Exactly solvable pieces for the spin-1/2 Heisenberg model on a modulated body-centred cubic lattice, J = (1, 1, 2/3, 1/2)

Spins 1/2 sit on an infinite body-centred cubic lattice with a periodic pattern of couplings. Its 3D cell has four sites (A1 to A4), and A2(−1,0,0) is A2 shifted by (−1,0,0) cells. Each cell's 16 bonds form four symmetry classes:
class 1, J₁ = 1: A1–A2, A1–A3, A2–A4, A3–A4 (making squares)
class 2, J₂ = 1: A1–A2(−1,0,0), A1–A3(−1,0,0), A2–A4(1,0,0), A3–A4(1,0,0) (making squares)
class 3, J₃ = 2/3: A1–A2(−1,0,−1), A1–A3(−1,−1,0), A2–A4(1,−1,0), A3–A4(1,0,−1) (making squares)
class 4, J₄ = 1/2: A1–A2(0,0,−1), A1–A3(0,−1,0), A2–A4(0,−1,0), A3–A4(0,0,−1) (making squares)
H = Σ J Sᵢ·Sⱼ counts each bond once, with ħ = 1. Bound the ground-state energy per site, e.

Decimal bounds are rounded outwards (lower ones down, upper ones up). Gaps and percentages come from the printed numbers.

Let cₖ be the mean of ⟨S·S⟩ over class k. The classes have 1, 1, 1 and 1 bonds per site, so e = c₁ + c₂ + (2/3)c₃ + (1/2)c₄. An operator inequality on a small piece, averaged over its symmetry copies, constrains c₁, c₂, c₃ and c₄ in any state. Minimizing e under such constraints gives a lower bound. A piece's sites are numbered as listed, and a sum of spins shares its letter with its quantum number.

Single bonds allow −3/4 ≤ c₁, c₂, c₃, c₄ ≤ 1/4, so e ≥ −19/8, with the optimum c = (−3/4, −3/4, −3/4, −3/4).

Stars.
(a) On the six-arm star {A1, A2, A3, A2(−1,0,0), A2(0,0,−1), A3(−1,0,0), A3(0,−1,0)}, K = S₂+…+S₇ and T = S₁+K give S₁·K = (1/2)T(T+1) − (1/2)K(K+1) − 3/8, with minimum −2 at (K, T) = (3, 5/2) (next −3/2 at (2, 3/2), then −1 at (1, 1/2)). Its bonds 1–2, 1–3 (class 1), 1–4, 1–6 (class 2) and 1–5, 1–7 (class 4) give 2c₁ + 2c₂ + 2c₄ ≥ −2, which the last optimum's −9/2 violates.
(b) The six-arm star {A1, A2, A3, A2(−1,0,0), A3(−1,0,0), A2(−1,0,−1), A3(−1,−1,0)} has the levels of (a). Its bonds 1–2, 1–3 (class 1), 1–4, 1–5 (class 2) and 1–6, 1–7 (class 3) give 2c₁ + 2c₂ + 2c₃ ≥ −2, which the last optimum's −9/2 violates.
(c) On the eight-arm star {A1, A2, A3, A2(−1,0,0), A2(0,0,−1), A3(−1,0,0), A3(0,−1,0), A2(−1,0,−1), A3(−1,−1,0)}, K = S₂+…+S₉ and T = S₁+K give S₁·K = (1/2)T(T+1) − (1/2)K(K+1) − 3/8, with minimum −5/2 at (K, T) = (4, 7/2) (next −2 at (3, 5/2), then −3/2 at (2, 3/2)). Its bonds 1–2, 1–3 (class 1), 1–4, 1–6 (class 2), 1–8, 1–9 (class 3) and 1–5, 1–7 (class 4) give 2c₁ + 2c₂ + 2c₃ + 2c₄ ≥ −5/2, which the last optimum's −6 violates.
By (a), (b) and (c), e = (1/6)(2c₁ + 2c₂ + 2c₄) + (1/4)(2c₁ + 2c₂ + 2c₃) + (1/12)(2c₁ + 2c₂ + 2c₃ + 2c₄) ≥ −1/3 − 1/2 − 5/24 = −25/24, now at c = (−1/4, −1/2, −1/4, −1/4).

Complete multipartite pieces.
(d) On the complete bipartite graph of 2 + 3 sites {A1, A4(0,−1,−1), A2(0,0,−1), A2(−1,0,−1), A3(−1,−1,0)}, K = S₁+S₂, L = S₃+S₄+S₅ and T = K+L give K·L = (1/2)T(T+1) − (1/2)L(L+1) − (1/2)K(K+1), with minimum −5/2 at (K, L, T) = (1, 3/2, 1/2) (next −1 at (1, 1/2, 1/2) and (1, 3/2, 3/2)). Its bonds 1–4, 1–5, 2–4, 2–5 (class 3) and 1–3, 2–3 (class 4) give 4c₃ + 2c₄ ≥ −5/2, which the last optimum's −3/2 satisfies.
They gain nothing, as c = (−1/4, −1/2, −1/4, −1/4) still satisfies all 17 inequalities kept for these pieces. The others aren't listed here.

Trial states give upper bounds.
Put A2 and A3 down and A1 and A4 up in every cell. Then 4 of 4, 4 of 4, 4 of 4 and 4 of 4 bonds are antiparallel, so c = (−1/4, −1/4, −1/4, −1/4) and e ≤ −19/24 < −0.7916.
On each antiparallel bond, with i up and j down, now apply exp(−2iθ SˣᵢSʸⱼ), and write s = sin θ, u = cos θ. These gates commute, and a partner of spin S shortens a site's mean spin by u^(2S). Summing 2S over a site's partners gives m = 8. With g = uᵐ⁻¹, a gated bond's ⟨S·S⟩ is multiplied by gᵢgⱼ + s(gᵢ + gⱼ):
  c₁ = −(1/4)u¹⁴ − (1/2)su⁷
  c₂ = −(1/4)u¹⁴ − (1/2)su⁷
  c₃ = −(1/4)u¹⁴ − (1/2)su⁷
  c₄ = −(1/4)u¹⁴ − (1/2)su⁷
At s = 0.13, c ≈ (−0.28312, −0.28312, −0.28312, −0.28312) and e ≤ −0.8965.

Each row keeps the pieces above it, except in the last column. Gaps run from the exact fractions above to the −0.8965 of the gated state, relative to its magnitude.
pieces added | inequalities kept for these pieces (the strongest for each left side) | e ≥ | gap | e ≥ from these and single bonds
single bonds | 8 | −2.3750 | 165% | −2.3750
stars | 39 | −1.0417 | 16% | −1.0417
complete multipartite pieces | 17 | −1.0417 | 16% | −1.2084
The last column also rests on:
  4c₁ + 4c₂ ≥ −3, from equal weights on the complete bipartite graph of 2 + 4 sites {A1, A4, A2, A3, A2(−1,0,0), A3(−1,0,0)}
  4c₃ + 4c₄ ≥ −3, from equal weights on the complete bipartite graph of 2 + 4 sites {A1, A4(0,−1,−1), A2(0,0,−1), A3(0,−1,0), A2(−1,0,−1), A3(−1,−1,0)}
  for complete multipartite pieces, e = (1/12)(4c₃ + 2c₄) + (1/4)(4c₁ + 4c₂) + (1/12)(4c₃ + 4c₄) ≥ −5/24 − 3/4 − 1/4 = −29/24
Of the inequalities kept in all rows together, 50 aren't printed above, as no bound in the table needs them.

So −1.0417 ≤ e ≤ −0.8965. The gated state leaves slack 0.3013 in (a), 0.3013 in (b) and 0.2350 in (c). Multiplied by 1/6, 1/4 and 1/12, that is 35%, 52% and 13% of the gap of 0.1452. With e ≤ −0.8965, single bonds and the lettered inequalities force c₃ ≥ −0.547; c₄ ≥ −0.541.

Varying J₃ alone also uses:
  2c₁ + 2c₂ ≥ −3/2, from equal weights on the four-arm star {A1, A2, A3, A2(−1,0,0), A3(−1,0,0)}
The bound is then a broken line:
J₃ | optimal c | e ≥
0 to 1 | (−1/4, −1/2, −1/4, −1/4) | −7/8 − (1/4)J₃
1 to 2 | (−1/4, −1/4, −1/2, −1/4) | −5/8 − (1/2)J₃